Does a sum of classical squares stay positive?

(a) On the line, with [x, p] = i, let H be the Weyl-ordered operator with the symbol h = (x²/2 + p² − 2)² + 4(x²)². Prove or refute the claim H ≥ 0, and enclose E₀, the infimum of ⟨H⟩.
(b) As in (a), with h = (x² + p² − 2)² + 4(x²)².
(c) As in (a), with h = (4x² + p² − 2)² + 4(x²)².

Bounds are rounded outwards (lower ones down, upper ones up). Gaps and percentages come from the rounded numbers as printed.

(a) Expanded, h = 17x⁴/4 + x²p² + p⁴ − 2x² − 4p² + 4. Weyl ordering turns x²p² into px²p − 1/2. So H = p⁴ + px²p − 4p² + (17/4)x⁴ − 2x² + 7/2.

H is real, so take ψ real. Products are reduced by parts: ∫fψψ′ = −½∫f′ψ², ∫fψ′ψ″ = −½∫f′ψ′² and ∫fψψ″ = ∫(½f″ψ² − fψ′²).

The squares
  ‖ψ″ − (1/2)x²ψ + (51/25)ψ‖² = ⟨p⁴ + px²p − (102/25)p² + (1/4)x⁴ − (51/25)x² + 1976/625⟩
  4‖x²ψ − (1/8)ψ‖² = ⟨4x⁴ − x² + 1/16⟩
  (2/25)‖ψ′ + (7/2)xψ‖² = ⟨(2/25)p² + (49/50)x² − 7/25⟩
  (3/50)‖xψ‖² = ⟨(3/50)x²⟩
add up to ⟨H − 5559/10000⟩, so E₀ ≥ 5559/10000 > 0.555.

Mixing xψ′ into the squares does better:
  ‖ψ″ + (103/50)x²ψ + (113/50)xψ′ + (79/50)ψ‖² = ⟨p⁴ + (2469/2500)px²p − (271/50)p² + (10609/2500)x⁴ − (18643/2500)x² + 3807/1250⟩
  (4/625)‖x²ψ + (11/16)xψ′ + (13/16)ψ‖² = ⟨(121/40000)px²p + (4/625)x⁴ − (7/2500)x² + 13/20000⟩
  (3/320)‖xψ′ + (3/5)ψ‖² = ⟨(3/320)px²p − 9/4000⟩
  (71/50)‖ψ′ + (139/71)xψ‖² = ⟨(71/50)p² + (19321/3550)x² − 139/50⟩
  (31/1775)‖xψ‖² = ⟨(31/1775)x²⟩
These add up to ⟨H − 809/250⟩, so E₀ ≥ 809/250 = 3.236.

The state e^(−x²) has ⟨p⁴⟩ = 3, ⟨px²p⟩ = 3/4, ⟨p²⟩ = 1, ⟨x⁴⟩ = 3/16 and ⟨x²⟩ = 1/4, so E₀ ≤ 3 + 3/4 − 4 + 51/64 − 1/2 + 7/2 = 227/64 < 3.547.

The state (1 − x²/4)e^(−5x²/8) has ⟨p⁴⟩ = 13425/5312, ⟨px²p⟩ = 273/332, ⟨p²⟩ = 635/664, ⟨x⁴⟩ = 84/415 and ⟨x²⟩ = 22/83, so E₀ ≤ 13425/5312 + 273/332 − 635/166 + 357/415 − 44/83 + 7/2 = 89093/26560 < 3.355.

So 3.236 ≤ E₀ ≤ 3.355, a gap of 3.6% of |E₀|. Numerically (uncertified) E₀ ≈ 3.3121. On the same scale the lower bounds 0.555 and 3.236 miss it by 83% and 2.3%, and the upper bounds 3.547 and 3.355 by 7.1% and 1.3%. The claim holds here. It can fail: the symbol x²p² gives px²p − 1/2, whose infimum is −1/4.

(b) Expanded, h = 5x⁴ + 2x²p² + p⁴ − 4x² − 4p² + 4. So H = p⁴ + 2px²p − 4p² + 5x⁴ − 4x² + 3.

The squares
  ‖ψ″ − x²ψ + (51/25)ψ‖² = ⟨p⁴ + 2px²p − (102/25)p² + x⁴ − (102/25)x² + 1351/625⟩
  4‖x²ψ − (7/50)ψ‖² = ⟨4x⁴ − (28/25)x² + 49/625⟩
  (2/25)‖ψ′ + (15/4)xψ‖² = ⟨(2/25)p² + (9/8)x² − 3/10⟩
  (3/40)‖xψ‖² = ⟨(3/40)x²⟩
add up to ⟨H − 53/50⟩, so E₀ ≥ 53/50 = 1.06.

The state e^(−5x²/6) has ⟨p⁴⟩ = 25/12, ⟨px²p⟩ = 3/4, ⟨p²⟩ = 5/6, ⟨x⁴⟩ = 27/100 and ⟨x²⟩ = 3/10, so E₀ ≤ 25/12 + 3/2 − 10/3 + 27/20 − 6/5 + 3 = 17/5 = 3.4.

The state (1 − x²/4)e^(−5x²/8) has ⟨p⁴⟩ = 13425/5312, ⟨px²p⟩ = 273/332, ⟨p²⟩ = 635/664, ⟨x⁴⟩ = 84/415 and ⟨x²⟩ = 22/83, so E₀ ≤ 13425/5312 + 273/166 − 635/166 + 84/83 − 88/83 + 3 = 17521/5312 < 3.30.

So 1.06 ≤ E₀ ≤ 3.30, a gap of 68% of |E₀|. Numerically (uncertified) E₀ ≈ 3.278. On the same scale the lower bound misses it by 68%, and the upper bounds 3.40 and 3.30 by 3.7% and 0.67%. The claim holds here.

(c) Expanded, h = 20x⁴ + 8x²p² + p⁴ − 16x² − 4p² + 4. So H = p⁴ + 8px²p − 4p² + 20x⁴ − 16x².

The squares
  ‖ψ″ − 4x²ψ + (11/5)ψ‖² = ⟨p⁴ + 8px²p − (22/5)p² + 16x⁴ − (88/5)x² − 79/25⟩
  4‖x²ψ − (3/20)ψ‖² = ⟨4x⁴ − (6/5)x² + 9/100⟩
  (2/5)‖ψ′ + (5/2)xψ‖² = ⟨(2/5)p² + (5/2)x² − 1⟩
  (3/10)‖xψ‖² = ⟨(3/10)x²⟩
add up to ⟨H − 407/100⟩, so E₀ ≥ 407/100 = 4.07.

The state e^(−9x²/8) has ⟨p⁴⟩ = 243/64, ⟨px²p⟩ = 3/4, ⟨p²⟩ = 9/8, ⟨x⁴⟩ = 4/27 and ⟨x²⟩ = 2/9, so E₀ ≤ 243/64 + 6 − 9/2 + 80/27 − 32/9 = 8129/1728 < 4.705.

So 4.070 ≤ E₀ ≤ 4.705, a gap of 14% of |E₀|. Numerically (uncertified) E₀ ≈ 4.6856. On the same scale the lower bound misses it by 13%, and the upper by 0.41%. The claim holds here.